A random-field ferromagnet on the Shastry–Sutherland lattice, repeating every 24 sites

The infinite Shastry–Sutherland lattice has sites (1,−2), (−2,−1), (2,1), (−1,2), repeated with periods (6,0) and (0,6), with metric R² = x² + y². Spins σ = ±1 have H = −Σ J σσ′ − Σ η σ, with bonds on the pairs at R² = 8 and those at 10. The couplings have periods (18,0) and (0,12). A cell's sites are a (1,−2), b (7,−2), c (13,−2), d (−2,−1), e (4,−1), f (10,−1), g (2,1), h (8,1), i (14,1), j (−1,2), k (5,2), l (11,2), m (1,4), n (7,4), o (13,4), p (−2,5), q (4,5), r (10,5), s (2,7), t (8,7), u (14,7), v (−1,8), w (5,8), x (11,8). Two letters name a bond, which may cross into the next cell. Unless listed, J = 1 and η = 0.

Sample 1: η = −1 on h, n; η = 1 on q, s; η = −2 on l; η = 2 on e; η = −3 on m, o, t, u; η = 3 on c; η = −4 on b; η = 4 on a; η = 5 on j, v.
Sample 2: η = −1 on e; η = 1 on j, m, t; η = −2 on g; η = −3 on f, v, x; η = −4 on n, w; η = 4 on a, i; η = 5 on c.
Sample 3: η = −1 on e, o; η = 1 on h; η = 2 on a, u, x; η = −3 on k; η = 3 on f, l, p, q; η = −4 on n; η = −5 on v; η = 5 on w.
Sample 4: η = −1 on n, w; η = −2 on p; η = 2 on g, i, s; η = −3 on f, k; η = 3 on b, m, q, u; η = −4 on a, d, o, v; η = −5 on c, x; η = 5 on r.

Bound each sample's ground-state energy per cell, E₀, over all configurations of the infinite lattice.

Per cell, E = −S + 2W, where S is the sum of the strengths |J| and |η|, and W is that sum over the broken (positive) terms. A path of bonds between opposite fields, written [a…b], must break a bond or an end's field. If such paths are weighted so that those through each term add to at most its strength, their total weight is at most W. Those tried here repeat no letter and have at most 6 terms.

Sample 1 has S = 101. Its shortest candidates have 3 terms ([be], [cu], [jm], [mq], [ms], [nq], [uv]), and the best weights give W ≥ 6. Breaking be, cu, jm, ms, uv, q in every cell (a single letter is a field) would pay for these, but gives [agm] no break. Allowing up to 4, 5 terms (49, 220 candidates) gives 15, 17.
The certificate puts weight 1 on [cu], [jm], [nq], [uv], [aeb], [bws], [cxt], [cfl], [ewt], [jio], [jpo], [jgm], [msv], [upv], [agkh], [adil], [eknt]. So E₀ ≥ −101 + 2·17 = −67.
Setting σ = −1 only on b, f, h, l, n, o, r, t, u, x breaks be, bw, cf, cu, cx, hk, il, io, kn, nq, op, pu, tw, uv, m, so W = 17 and E₀ = −67. The shortest paths proved 35% of W.

Sample 2 has S = 96. Its shortest candidates have 3 terms ([ae], [ag], [av], [cf], [cx], [gj], [gm], [nt], [tw], [tx]), and the best weights give W ≥ 7. Breaking ae, av, cf, cx, g, t in every cell would pay for these, but gives [asw] no break. Allowing up to 4, 5 terms (44, 169 candidates) gives 13, 15.
The certificate puts weight 1 on [av], [ae], [cx], [cf], [gm], [tw], [asw], [cux], [cdv], [fli], [agkn], [gjdi], [iorx], [ijpv], [jmqw]. So E₀ ≥ −96 + 2·15 = −66.
Setting σ = +1 only on a, c, d, i, j breaks ae, ag, as, av, cf, cu, cx, dv, gj, il, io, jm, jp, m, t, so W = 15 and E₀ = −66. The shortest paths proved 47% of W.

Sample 3 has S = 98. Its shortest candidates have 3 terms ([ae], [av], [ew], [hk], [hn], [kq], [lo], [nq], [op], [ou], [pv], [uv]), and the best weights give W ≥ 8. Breaking av, kq, nq, pv, uv, e, h, o in every cell would pay for these, but gives [asv] no break. Allowing up to 4 terms (51 candidates) gives 14.
The certificate puts weight 1 on [av], [hn], [kq], [lo], [nq], [pv], [uv], [adv], [ebf], [kew], [khl], [lrn], [ntw], [vsw]. So E₀ ≥ −98 + 2·14 = −70.
Setting σ = +1 on the whole cell breaks e, k, n, o, v, so W = 14 and E₀ = −70. The shortest paths proved 57% of W.

Sample 4 has S = 119. Its shortest candidates have 3 terms ([ag], [as], [bf], [bw], [ci], [cu], [di], [gk], [io], [kq], [mp], [nq], [nr], [or], [ou], [pu], [qw], [rx], [sv], [sw], [uv], [ux]), and the best weights give W ≥ 16. Breaking ag, as, bf, gk, kq, mp, or, rx, sv, i, n, u, w in every cell would pay for these, but gives [aeg] no break. Allowing up to 4 terms (100 candidates) gives 23.
The certificate puts weight 1 on [as], [bf], [cu], [ci], [gk], [io], [kq], [mp], [nr], [ou], [or], [qw], [rx], [sv], [ux], [agm], [aeb], [bhf], [djm], [gjp], [knq], [olr], [rtx]. So E₀ ≥ −119 + 2·23 = −73.
Setting σ = −1 on the whole cell breaks b, g, i, m, q, r, s, u, so W = 23 and E₀ = −73. The shortest paths proved 70% of W.

All this took 0.2 s, with the cell's paths already listed.